Replacing the long-range repulsion in a C₁₁H₁₁ radical with one square by a short-range lower bound

The molecule is C₁₁H₁₁, with the SMILES [CH2]C1=CC(=CC(=C)C=C)C1=C. Its 11 carbons, numbered in that order, have one π orbital each, and the 11 bonds are 1–2–…–7, 8–9, 10–11, 2–10, 4–10 and 6–8. The Hamiltonian is H = −t Σ hᵢⱼ + U Σ nᵢ↑nᵢ↓ + Σ Vᵢⱼ(nᵢ − 1)(nⱼ − 1), where hᵢⱼ = Σσ (c†ᵢσ cⱼσ + h.c.) hops along a bond. Here t = 2.4 eV and U = 8 eV. The geometry is idealized as flat, with bonds of 1.4 Å, regular rings, radial bonds from the rings and 120° angles in the chains; 10–4–5–6, 4–5–6–8 and 5–6–8–9 are trans. The last sum has each pair of atoms once. At r Å apart, Vᵢⱼ is the screened form U/(2√(1 + 0.6117r²)) rounded to 0.01 eV, which at the shortest distances gives 2.70 eV at 1.40 Å, 2.17 eV at 1.98 Å and 1.87 eV at 2.42 Å.

E₀ is the lowest energy of this finite Pariser–Parr–Pople model with 11 π electrons. How much of the repulsion can a short-range model keep, while staying below it as an operator?

Bounds are rounded outwards (lower ones down, upper ones up), and the uniform repulsion W is rounded down. Errors come from the printed numbers.

Up to one-body terms the repulsion is ½Σᵢⱼ Vᵢⱼnᵢnⱼ, with Vᵢᵢ = U. Some of its rows are:
atom 1: 8.00, 2.70, 1.77, 1.42, 1.03, 0.89, 0.93, 0.72, 0.63, 1.77, 1.42
atom 2: 2.70, 8.00, 2.70, 2.17, 1.42, 1.15, 1.18, 0.89, 0.76, 2.70, 1.77
atom 3: 1.77, 2.70, 8.00, 2.70, 1.77, 1.53, 1.67, 1.09, 0.92, 2.17, 1.42
atom 4: 1.42, 2.17, 2.70, 8.00, 2.70, 1.87, 1.66, 1.31, 1.02, 2.70, 1.77
atom 5: 1.03, 1.42, 1.77, 2.70, 8.00, 2.70, 1.87, 1.87, 1.31, 1.77, 1.42
atom 6: 0.89, 1.15, 1.53, 1.87, 2.70, 8.00, 2.70, 2.70, 1.87, 1.28, 1.04

Put xᵢ = nᵢ − 1, so that Σxᵢ = 0; all eigenvalues below are on such neutral vectors. If V − W is positive semidefinite on them, dropping ½x·(V − W)x can only lower the energy. This is Onsager's argument, and it leaves the repulsion W and a one-body potential. The simpler model's ground state, tried in the full H, also gives an upper bound. A uniform on-site W can be as large as V's least eigenvalue, 4.586 eV, whose charge pattern is (0.14, −0.44, 0.32, −0.50, 0.28, −0.19, 0.05, 0.06, −0.03, 0.52, −0.21). With W = 4.58 eV, the dropped term's mean in H's numerical ground state is spread over V's eigenvectors as follows.

eigenvalue v | ⟨x²⟩ along it | ½(v − 4.58)⟨x²⟩
4.586 | 0.5426 | 0.002
4.732 | 0.5260 | 0.040
4.980 | 0.4739 | 0.095
5.235 | 0.4363 | 0.143
5.395 | 0.4400 | 0.179
6.095 | 0.2851 | 0.216
6.351 | 0.2000 | 0.177
7.257 | 0.1328 | 0.178
7.711 | 0.1349 | 0.211
11.428 | 0.0422 | 0.144

A small semidefinite program then chooses, for each of three ranges, a W that is positive semidefinite on neutral vectors and makes that mean nearly least, and V − W ⪰ 0 is checked exactly after rounding. The longest-ranged W is not shown. The table has each entry where some W isn't 0.

atom or pair | V | W on-site | W up to one bond
1 | 8.00 | 6.15 | 6.54
2 | 8.00 | 3.79 | 5.56
3 | 8.00 | 5.35 | 4.97
4 | 8.00 | 4.14 | 5.27
5 | 8.00 | 5.17 | 5.54
6 | 8.00 | 4.18 | 5.25
7 | 8.00 | 5.40 | 5.76
8 | 8.00 | 4.76 | 5.98
9 | 8.00 | 5.33 | 6.62
10 | 8.00 | 4.49 | 5.24
11 | 8.00 | 5.25 | 5.75
1–2 | 2.70 | 0 | 0.92
2–3 | 2.70 | 0 | 0.23
2–10 | 2.70 | 0 | 0.36
3–4 | 2.70 | 0 | 0.24
4–5 | 2.70 | 0 | 0.53
4–10 | 2.70 | 0 | 0.31
5–6 | 2.70 | 0 | 0.40
6–7 | 2.70 | 0 | 0.38
6–8 | 2.70 | 0 | 0.44
8–9 | 2.70 | 0 | 1.15
10–11 | 2.70 | 0 | 0.34

Each interacting model's energy is certified by Barta's inequality in Lieb's cone of spin-reflection-positive states, in about 1.6 s. The best determinant found gives −17.873 eV, which is 2.029 eV above the last row's upper bound. Errors are measured from that bound, as shares of this correlation energy.

W | largest eigenvalue of V − W | dropped term's mean in H's state | Σ⟨nᵢ↑nᵢ↓⟩ in the simpler model | E₀ ≥ | E₀ ≤ | lower bound's error
none (Hartree) | 11.43 | 8.745 | 2.69 | −31.606 | −16.754 | 577%
uniform on-site | 6.85 | 1.385 | 1.78 | −21.404 | −19.771 | 74%
on-site | 6.65 | 1.001 | 1.71 | −20.976 | −19.821 | 53%
up to one bond | 4.70 | 0.475 | 1.66 | −20.400 | −19.878 | 25%
up to two bonds | 3.14 | 0.233 | 1.64 | −20.143 | −19.895 | 12%
all of V | 0.00 | 0.000 | 1.61 | −19.903 | −19.902 | –

Cutting V off in the fluctuations x, while keeping the one-body potential, isn't safe. Taking U alone or U and the bonds' Vᵢⱼ as W leaves least eigenvalues of −3.41 and −3.82 eV in V − W, and gives energies of about −16.309 and −19.727 eV, both above E₀.